Free energy of the spin-½ Heisenberg ferromagnet on the medial bow-tie lattice at T = 3

The infinite medial bow-tie lattice has sites A to E in each cell (x,y). The bonds are A–B, A–C, A–D(0,−1), A–E(0,−1), B–C, B–C(−1,0), B–D, C–E, D–E, D–E(−1,0) and their translates, where a bare letter means cell 0. Each site has Pauli matrices σ = (X, Y, Z), and H is the sum of −σᵢ·σⱼ over bonds. Bound f = −T ln tr e^(−H/T) per site.

Bounds are rounded outwards (lower ones down, upper ones up). Gaps and their scale Δ come from the printed numbers, and Δ is rounded up.

Cover the lattice with copies of a tile of N sites. The product of their Gibbs states gives Nf ≤ −T ln tr e^(−H_tile/T) + ⟨cut bonds⟩ (Gibbs–Bogoliubov). For a lower bound, put bonds related by H's symmetries in one class, and divide each coupling in the tile by the share of its class that the tiles keep. H is then the mean of that tiling's symmetric images, and as f is concave in H, Nf is at least the scaled tile's free energy.

The tile 1 = A, 2 = B, 3 = C, 4 = D, 5 = E has these levels.
total spin 1/2: the characteristic polynomial has the factor E³ − 10E² + 8E + 48, and the levels are −1.712, 4 − 2√2, 3.357, 4 + 2√2, 8.355
total spin 3/2: −1 − √5, 1 − √5, −1 + √5, 1 + √5
total spin 5/2: −6
With them unrounded, the trace is 6e^(2) + 4e^(1.08) + 2e^(0.57) + 4e^(0.41) + 2e^(−0.39) + … ≈ 72.02, and the cut bonds average zero, so f ≤ −2.5661. It lacks a class of bond, and so gives no lower bound.

These are the bounds from the most compact tiles found, with times that leave out that search.
N | bonds kept | f ≥ | f ≤ | time
5 | 6 of 10 | – | −2.5661 | 0.01 s
10 | 14 of 20 | −3.1172 | −2.6345 | 0.2 s

Now order the sites by y, then x, then letter. Give each a shield, a few earlier sites, and let h be its bonds to earlier sites. By strong subadditivity, f is at least the mean over sites of ⟨h⟩ − T[S(site and shield) − S(shield)]. Each term alone is at least −T ln λmax(R), where R is e^(−h/T) traced over the site.
A has the earlier neighbours E(0,−1), D(0,−1), and R has eigenvalues 2.000, 2.773 (×3). Its shield then grows by C(−1,0), E(−1,0), D(1,−1), E(1,−1).
B has the earlier neighbours A, C(−1,0), and R has eigenvalues 2.000, 2.773 (×3). Its shield then grows by E(−1,0), D(1,−1), E(1,−1), D(−1,0).
C has the earlier neighbours B, A, and R has eigenvalues 2.000, 2.773 (×3). Its shield then grows by D(1,−1), E(1,−1), E(−1,0), D(2,−1).
D has the earlier neighbours B, E(−1,0), and R has eigenvalues 2.000, 2.773 (×3). Its shield then grows by C, D(−1,0), D(1,−1), E(1,−1).
E has the earlier neighbours D, C, and R has eigenvalues 2.000, 2.773 (×3). Its shield then grows by D(1,−1), E(1,−1), D(−1,0), E(−1,0).
So −(3/5) ln(2.773 × 2.773 × 2.773 × 2.773 × 2.773) gives f ≥ −3.06. The Markov entropy decomposition instead minimizes that mean over density matrices that agree wherever their images under H's symmetries overlap, with shields grown to k sites. Its gap to the best tiling's f ≤ −2.6345 is given relative to Δ = 0.825, the most that the best lower bound lets f lie below −T ln 2.
k | unknown averages | f ≥ | gap/Δ | time
2 | 7 | −3.0392 | 49% | 0.3 s
3 | 29 | −2.9379 | 37% | 0.4 s
4 | 113 | −2.9184 | 34% | 0.7 s
5 | 437 | −2.9086 | 33% | 3 s
6 | 1619 | −2.9041 | 33% | 31 s

These are some uncertified averages in the density matrices that attain those bounds, with a dash where none of them holds the sites.
average | k = 2 | k = 3 | k = 6
⟨XX⟩ on A, B | 0.270 | 0.260 | 0.249
⟨XX⟩ on B, C | 0.274 | 0.261 | 0.250
⟨XX⟩ on B, C(−1,0) | 0.271 | 0.242 | 0.210
⟨XX⟩ on B, D | 0.272 | 0.248 | 0.235
⟨ZZ⟩ on A, C(−1,0) | 0.333 | 0.168 | 0.091
⟨ZZ⟩ on E(0,−1), C(−1,0) | – | 0.245 | 0.046
⟨ZZ⟩ on D(0,−1), C(−1,0) | – | 0.138 | 0.056
⟨ZZ⟩ on B, E(−1,0) | 0.333 | 0.211 | 0.123
⟨ZZ⟩ on A, E(−1,0) | – | 0.270 | 0.054

With translations as the only lattice symmetry, k = 4 gives −2.9215. For comparison, the high-temperature series −T ln 2 − 3T⁻¹ + (4/5)T⁻² + (13/2)T⁻³ is no bound. It is set beside the bounds on f here.
T | k = 4 ≥ | tiles ≤ | series
12 | −8.561 | −8.485 | −8.558
6 | −4.627 | −4.476 | −4.607
3 | −2.919 | −2.634 | −2.750
3/2 | −2.326 | −1.880 | −0.758
3/4 | −2.141 | −1.600 | 12.310